Rabi model with a Stark term: third level of a sector

A doublet (σz = ±1, σ₊ = σ₋† = |↑⟩⟨↓|) couples to an untruncated oscillator a. In units of a's quantum,
H = a†a + 2.5σz + 0.5σz a†a + 0.2(a + a†)(σ₊ + σ₋).
Enclose the third-lowest eigenvalue E among the states that H connects to |0,↑⟩ (no quanta).

Bounds are rounded outwards (lower ones down, upper ones up). Gaps and percentage errors come from the printed numbers.

aσ₋ annihilates |0,↑⟩, and a†σ₋ and a†σ₊ alternately generate |0,↑⟩, |1,↓⟩, |2,↑⟩, |3,↓⟩, |4,↑⟩, …. In this chain d(n) = ⟨n|H|n⟩ and β(n) = ⟨n−1|H|n⟩², counting sites from 0.
|2j,↑⟩: d(2j) = 2j + 2.5 + 0.5(2j) = 3j + 2.5, β(2j) = 0.04(2j).
|2j+1,↓⟩: d(2j+1) = (2j+1) − 2.5 − 0.5(2j+1) = j − 2, β(2j+1) = 0.04(2j+1).
Thus d = 2.5, −2, 5.5, −1, 8.5, 0, 11.5, 1, … and β = 0, 0.04, 0.08, 0.12, 0.16, 0.2, 0.24, 0.28, ….

For any weight q > 0, a link can lower the energy by at most qψ(n)² + (β/q)ψ(n−1)², by a completed square. So H ≥ diag R, with R(n) = d(n) − q(n) − β(n+1)/q(n+1) and q(0) = 0. For the tail, q(2j) = 1.25(2j) and q(2j+1) = 0.125(2j+1) give
R(2j) = 3j + 2.5 − 1.25(2j) − 0.32 = 0.5j + 2.18,
R(2j+1) = j − 2 − 0.125(2j+1) − 0.032 = 0.75j − 2.157.
Beyond site 7, R(n) ≥ R(9) = 0.843 ≥ x = −0.045, so there the pivots of H − x, eliminated inwards by p(n) = d(n) − x − β(n+1)/p(n+1), are at least q(n). From q(8) = 10, rounding down:
p(7): 1.045 − 0.32/10 → 1.013
p(6): 11.545 − 0.28/1.013 → 11.268
p(5): 0.045 − 0.24/11.268 → 0.023
p(4): 8.545 − 0.2/0.023 → −0.151
p(3): −0.955 + 0.16/0.151 → 0.104
p(2): 5.545 − 0.12/0.104 → 4.391
p(1): −1.955 − 0.08/4.391 → −1.974
p(0): 2.545 + 0.04/1.974 → 2.565
With two negative pivots, Sylvester's law of inertia allows at most two levels below x, so E ≥ −0.045.

Cutting the chain after site 7 can only raise each level (Ritz). At x = −0.043, rounding up:
p(7): 1.043 → 1.043
p(6): 11.543 − 0.28/1.043 → 11.275
p(5): 0.043 − 0.24/11.275 → 0.022
p(4): 8.543 − 0.2/0.022 → −0.547
p(3): −0.957 + 0.16/0.547 → −0.664
p(2): 5.543 + 0.12/0.664 → 5.724
p(1): −1.957 − 0.08/5.724 → −1.97
p(0): 2.543 + 0.04/1.97 → 2.564
Three are negative, so E < −0.043.

Likewise, with more digits and enough sites to converge, for levels 1 to 4:
level | uncoupled | lower | upper
1 | −2 | −2.0197 | −2.0196
2 | −1 | −1.0353 | −1.0352
3 | 0 | −0.0443 | −0.0442
4 | 1 | 0.9498 | 0.9499
Levels 1 and 2 stay at least 0.984 apart.

Levels 2 to 4 have the mean spacing D ≈ 0.993. Each row is a separate certificate, whose pivots keep more digits than the worked ones.
last site kept | lower (pivots) | upper (chain cut there) | gap/D | time
2 | −1.41 (tail) | 5.52 | 7.0 | 3 ms
3 | −0.66 (tail) | 2.51 | 3.2 | 3 ms
4 | −0.66 (tail) | 2.51 | 3.2 | 3 ms
6 | −0.04435 | −0.04375 | 6.0e-4 | 3 ms
7 | −0.044268 | −0.044251 | 1.7e-5 | 3 ms
9 | −0.0442623432 | −0.0442623409 | 2.3e-9 | 3 ms
(tail): set by the least R further out.

The uncertified eigenvector's largest weight is 99% on |5,↓⟩, with ⟨a†a⟩ ≈ 5.00 and ⟨σz⟩ ≈ −0.991. Second-order perturbation theory about site 5 gives 0 − 0.2/8.5 − 0.24/11.5 ≈ −0.04440, which is too low by 0.014% of D.